Ground-state positivity for the transverse-field Ising model on a star with five arms

Each site has a spin ½ with Pauli matrices X, Y, Z, and a string is a product of these. Without a trial state, bound ⟨O⟩ from below in every ground state, for
  (a) H = Z₁Z₂ + Z₁Z₃ + Z₁Z₄ + Z₁Z₅ + Z₁Z₆ − X₁ − 2X₂ − 2X₃ − 2X₄ − 2X₅ − 2X₆
    O = −Z₁Z₂
  (b) H = Z₁Z₂ + Z₁Z₃ + Z₁Z₄ + Z₁Z₅ + Z₁Z₆ − 2X₁ − 3X₂ − 3X₃ − 3X₄ − 3X₅ − 3X₆
    O = −Z₁Z₄
  (c) H = Z₁Z₂ + 3Z₁Z₃ + 3Z₁Z₄ + 3Z₁Z₅ + 3Z₁Z₆ − 5X₁ − X₂ − 3X₃ − 3X₄ − 3X₅ − 3X₆
    O = −Z₁Z₃
  (d) H = 2Z₁Z₂ + 2Z₁Z₃ + 2Z₁Z₄ + 2Z₁Z₅ + 2Z₁Z₆ − X₁ − X₂ − X₃ − X₄ − X₅ − X₆
    O = X₃

Lower bounds are rounded down. Percentages come from the rounded numbers as printed.

(a) No operator A can lower a ground state's energy E₀, so ⟨A†[H, A]⟩ = ⟨A†(H − E₀)A⟩ ≥ 0. Write Re for the Hermitian part. Squares have nonnegative means in any state. A commutator with H has mean 0 in any eigenstate. Take
  A₁ = 3X₂ − iZ₁Y₂
    [H, A₁] = 6iZ₁Y₂ − 2X₂ + 2Y₁Y₂ − 4Z₁Z₂
    Re(A₁†[H, A₁]) = −12 − 20Z₁Z₂ + 2X₁ + 4X₂
  A₂ = 4 − X₁ − 3X₂ + iY₁Z₂
    A₂†A₂ = 27 − 8X₁ − 24X₂ + 6X₁X₂ + 2Z₁Z₂ − 6Y₁Y₂
  i[H, Z₁Y₂]/2 = X₂ − Y₁Y₂ + 2Z₁Z₂, whose mean is 0
Let W = 15Re(A₁†[H, A₁]) + 2A₂†A₂ − 12(i[H, Z₁Y₂]/2), and compare it with O term by term:
operator | coefficient in W | in 320·O
Z₁Z₂ | 15·(−20) + 2·2 − 12·2 = −320 | −320
X₁ | 15·2 + 2·(−8) = 14 | 0
X₂ | 15·4 + 2·(−24) − 12 = 0 | 0
X₁X₂ | 2·6 = 12 | 0
Y₁Y₂ | 2·(−6) − 12·(−1) = 0 | 0
1 | 15·(−12) + 2·27 = −126 | 0
So 320·O = W + 126 − 14X₁ − 12X₁X₂. As ⟨W⟩ ≥ 0 and no string's mean exceeds 1 in size, ⟨O⟩ ≥ (126 − 14 − 12)/320 = 5/16 = 0.3125.

Numerically (uncertified) the mean is 0.345, of which the bound proves 91%.

(b) Take
  A₁ = 6X₄ − iZ₁Y₄
    [H, A₁] = 12iZ₁Y₄ − 2X₄ + 4Y₁Y₄ − 6Z₁Z₄
    Re(A₁†[H, A₁]) = −24 − 74Z₁Z₄ + 4X₁ + 6X₄
Let W = 13Re(A₁†[H, A₁]):
operator | in W | in 962·O
Z₁Z₄ | 13·(−74) = −962 | −962
X₁ | 13·4 = 52 | 0
X₄ | 13·6 = 78 | 0
1 | 13·(−24) = −312 | 0
So 962·O = W + 312 − 52X₁ − 78X₄. Thus ⟨O⟩ ≥ (312 − 52 − 78)/962 = 7/37 ≥ 0.1891.

Numerically the mean is 0.206, of which the bound proves 92%.

(c) Take
  A₁ = 3X₃ − iZ₁Y₃
    [H, A₁] = 18iZ₁Y₃ − 6X₃ + 10Y₁Y₃ − 6Z₁Z₃
    Re(A₁†[H, A₁]) = −36 − 60Z₁Z₃ + 10X₁ + 6X₃
  A₂ = 3Y₁ + iX₁Z₃ + 2iZ₁ − Y₁X₃
    A₂†A₂ = 15 + 6Z₁Z₃ − 12X₁ − 6X₃ + 4X₁X₃
Let W = 13Re(A₁†[H, A₁]) + 10A₂†A₂:
operator | in W | in 720·O
Z₁Z₃ | 13·(−60) + 10·6 = −720 | −720
X₁ | 13·10 + 10·(−12) = 10 | 0
X₃ | 13·6 + 10·(−6) = 18 | 0
X₁X₃ | 10·4 = 40 | 0
1 | 13·(−36) + 10·15 = −318 | 0
So 720·O = W + 318 − 10X₁ − 18X₃ − 40X₁X₃. Thus ⟨O⟩ ≥ (318 − 10 − 18 − 40)/720 = 25/72 ≥ 0.3472.

Numerically the mean is 0.472, of which the bound proves 74%.

(d) Take
  A₁ = 7Z₃ − 3iY₃
    [H, A₁] = −12Z₁X₃ + 14iY₃ − 6Z₃
    Re(A₁†[H, A₁]) = −84 − 36Z₁Z₃ + 116X₃
  A₂ = 10 − 5X₃ + 9Z₁Z₃
    A₂² = 206 − 100X₃ + 180Z₁Z₃
Let W = 5Re(A₁†[H, A₁]) + A₂²:
operator | in W | in 480·O
X₃ | 5·116 − 100 = 480 | 480
Z₁Z₃ | 5·(−36) + 180 = 0 | 0
1 | 5·(−84) + 206 = −214 | 0
So 480·O = W + 214. As ⟨W⟩ ≥ 0, ⟨O⟩ ≥ 107/240 ≥ 0.4458.

Numerically the mean is 0.466, of which the bound proves 96%.